Spectral gap of a quantum graph with 14 vertices and 21 wires

The wires are AB, AD, BJ, BL, CL, EK, GJ, IK of length 1; AJ, BK, EM, FI, FL, HI, JL of length 2; AC, CE, DF, DG, GH, HN of length 3. The Hamiltonian is −d²/dx², with ψ continuous and outgoing slopes that add up to zero at each vertex, so λ₁ = 0. Bound the gap λ₂. How far does it rise when two vertices are merged?

Bounds are rounded outwards (lower ones down, upper ones up). Percentages and ratios come from the printed bounds.

Cutting EM or HN disconnects the graph, so rearrangement compares it only with an interval of the same length 40 (Nicaise): λ₂ ≥ π²/1600 ≥ 0.00616.

From above, take ψ linear on each wire, with A = −2, B = −2, C = −2, D = −2, E = −2, F = −1, G = 0, H = 6, I = 1, J = −1, K = −1, L = −2, M = −2, N = 11.

wire | ℓ | ∫ψ′² | ∫ψ | ∫ψ²
AB | 1 | 0 | −2 | 4
AC | 3 | 0 | −6 | 12
AD | 1 | 0 | −2 | 4
AJ | 2 | 1/2 | −3 | 14/3
BJ | 1 | 1 | −3/2 | 7/3
BK | 2 | 1/2 | −3 | 14/3
BL | 1 | 0 | −2 | 4
CE | 3 | 0 | −6 | 12
CL | 1 | 0 | −2 | 4
DF | 3 | 1/3 | −9/2 | 7
DG | 3 | 4/3 | −3 | 4
EK | 1 | 1 | −3/2 | 7/3
EM | 2 | 0 | −4 | 8
FI | 2 | 2 | 0 | 2/3
FL | 2 | 1/2 | −3 | 14/3
GH | 3 | 12 | 9 | 36
GJ | 1 | 1 | −1/2 | 1/3
HI | 2 | 25/2 | 7 | 86/3
HN | 3 | 25/3 | 51/2 | 223
IK | 1 | 4 | 0 | 1/3
JL | 2 | 1/2 | −3 | 14/3
all | 40 | 91/2 | −11/2 | 1114/3

With its mean removed, λ₂ ≤ (91/2)/(1114/3 − (−11/2)²/40) = 3120/25411 ≤ 0.1228.

On all such functions, ∫ψ′² − 0.117∫ψ² has the diagonal (2.560, 3.305, 1.394, 1.394, 1.599, 1.060, 1.394, 0.8547, 1.805, 2.766, 2.344, 2.766, 0.422, 0.2163) and the off-diagonals −1.0195 for ℓ = 1, −0.539 for ℓ = 2 and −0.3918 for ℓ = 3. Of its pivots 2.56, 2.90, 1.33, 0.907, 1.48, 0.891, 1.19, 0.726, 1.02, 0.115, −7.57, 6.80, 0.182, 0.0043, one is negative, so these functions' gap exceeds 0.117. The rest of a general ψ vanishes at the vertices, adds its energy without a cross term, and costs at least π²/9. By Cauchy–Schwarz, 1/λ₂ ≤ 1/0.117 + 9/π², so λ₂ ≥ 0.1057. Dividing the wires into equal elements, the same two arguments give:

length | nodes | lower | upper | width/upper | time
1 | 33 | 0.1098 | 0.1111 | 1.2% | 4 ms
1/2 | 73 | 0.10998 | 0.11030 | 0.29% | 7 ms
1/4 | 153 | 0.110026 | 0.110103 | 0.070% | 20 ms
1/8 | 313 | 0.110036 | 0.110056 | 0.018% | 0.1 s

On a wire of length ℓ, a solution of energy k² is fixed by its end values, which allows an exact count. The number of levels below k² is Σ⌊kℓ/π⌋ plus the number of negative Gaussian pivots of the vertex matrix with diagonal Σ cot kℓ and off-diagonals −1/sin kℓ.

Here every kℓ is below π, so only the pivots count.

k | pivots, A to N | count
0.33172 | 7.73, 8.77, 3.99, 2.74, 4.47, 2.69, 3.58, 2.18, 3.08, 0.339, −23.7, 20.7, 0.561, 1.7×10⁻⁵ | 1
0.33173 | 7.73, 8.77, 3.99, 2.74, 4.47, 2.69, 3.58, 2.18, 3.08, 0.338, −23.7, 20.7, 0.561, −5.4×10⁻⁵ | 2

The count alone gives 0.1100381 ≤ λ₂ ≤ 0.1100448, and its lower bound is 18 times the first one.

Merging is one constraint, so the new gap lies between λ₂ and λ₃. The same count gives λ₃ ≤ 0.1736, and is repeated for seven of the 91 pairs, starting where the trial ψ differs most.

merged | trial ψ at its vertices | new λ₂ ≥ | new λ₂ ≤ | change of midpoint
A with N | −2, 11 | 0.16760 | 0.16761 | +52%
B with H | −2, 6 | 0.16959 | 0.16960 | +54%
B with I | −2, 1 | 0.12065 | 0.12066 | +9.6%
G with M | 0, −2 | 0.11190 | 0.11191 | +1.7%
D with J | −2, −1 | 0.11024 | 0.11025 | +0.18%
K with L | −1, −2 | 0.11203 | 0.11204 | +1.8%
C with D | −2, −2 | 0.11084 | 0.11085 | +0.73%

Among these, the largest rise is 54%, for B with H.